The one-dimensional exponential model of H₂

Two electrons on a continuous line repel by w(r) = exp(−r/3), in atomic units. Fixed nuclei of charges 1 and 1 at x = −1 and 1 attract each with v(x) = −exp(−|x + 1|/3) − exp(−|x − 1|/3). E is the lowest singlet, and E′ the lowest triplet. Nuclear repulsion is not included.

Bounds, including those on v and orbital energies, are rounded outwards (lower ones down, upper ones up). Gaps come from the printed numbers.

Cutting the line at ±11 with Neumann conditions can only lower E, and v ≥ −0.054 outside. With one or two electrons out there, their repulsion dropped and the rest bounded as below, the energy is at least −1.282 − 0.054 = −1.336 or −2 × 0.054 = −0.108. So a lower bound for |x| < 11 holds on the whole line, up to −1.336.

At the nuclei, v(1) = −exp(−2/3) − 1 = −1.513. Inside the cuts, orbitals 1 to 5 have energies of at least −1.282, −0.879, −0.533, −0.332, −0.177. Dropping w gives E ≥ −2 × 1.282 = −2.564.

A preliminary trial state gives E ≤ −1.92. Bazley's inequality w ≥ P[P(w + c)⁻¹P]⁻¹P − c holds for any projection P and shift c > 0. If P keeps the orbital products with energy under the cutoff −1.92 + c, all others stay at or above −1.92, and a finite matrix gives the bound. For the orbitals (1,1) alone, ⟨w⟩ ≈ 0.689 would become 1/1.055 − 0.3 ≈ 0.648 at c = 0.3. The cutoff −1.62 keeps (1,1), (1,2), (1,3) and (2,2), where 1/(w + 0.3) ≈ [[1.055, 0, −0.151, −0.156], [0, 1.072, 0, 0], [−0.151, 0, 1.458, 0.235], [−0.156, 0, 0.235, 1.327]]. From unrounded entries and orbital energies, H becomes [[−1.8883, 0, 0.0849, 0.0994], [0, −1.5273, 0, 0], [0.0849, 0, −1.4012, −0.1162], [0.0994, 0, −0.1162, −1.2710]], which gives −1.925. The best trial state's main configurations in the first eight orbitals have these uncertified weights.
orbitals | energy | in that matrix's lowest state | in the best trial state
(1,1) | −2 × 1.282 = −2.564 | 0.9283 | 0.9212
(1,3) | −1.282 − 0.533 = −1.815 | 0.0387 | 0.0421
(2,2) | −2 × 0.879 = −1.758 | 0.0330 | 0.0351
(1,5) | −1.282 − 0.177 = −1.459 | left out | 0.0007
(2,4) | −0.879 − 0.332 = −1.211 | left out | 0.0003
all others | – | under 0.0005 | 0.0006

Rayleigh–Ritz with walls at ±11 gives upper bounds, and gaps are relative to w's effect, 0.641.
c | cutoff | Neumann states | lower | upper | gap | time
0.3 | −1.62 | 4 | −1.9245 | −1.9207 | 0.59% | 30 ms
0.7 | −1.22 | 10 | −1.9234 | −1.9215 | 0.30% | 30 ms
1.5 | −0.42 | 30 | −1.92286 | −1.92225 | 0.095% | 30 ms
3 | 1.08 | 94 | −1.92267 | −1.92247 | 0.031% | 40 ms
10 | 8.08 | 378 | −1.922594 | −1.922577 | 0.0027% | 0.17 s
So −1.922594 ≤ E ≤ −1.922577. Removing one electron leaves H₂⁺ in [−1.28148, −1.28147], costing 0.641097 to 0.641124.

The same method encloses the other state.
state | bound without w (inside the cuts) | main orbitals and weight | lower | upper | minus E
lowest triplet | −2.161 | (1,2), 95% | −1.7375190 | −1.7375162 | [0.1850580, 0.1850778]

Moving the two nuclei gives:
distance | nuclear repulsion | that plus E | E′ − E
1 | w(1) = 0.7165 | [−1.38540, −1.38538] | [0.29922, 0.29925]
1.5 | w(1.5) = 0.6065 | [−1.41036, −1.41035] | [0.24410, 0.24413]
2 | w(2) = 0.5134171 | [−1.409177, −1.409159] | [0.1850580, 0.1850778]
2.5 | w(2.5) = 0.4346 | [−1.39461, −1.39459] | [0.13024, 0.13027]
3.5 | w(3.5) = 0.3114 | [−1.35840, −1.35839] | [0.05079, 0.05082]
So along this path the total has a local minimum between 1 and 2.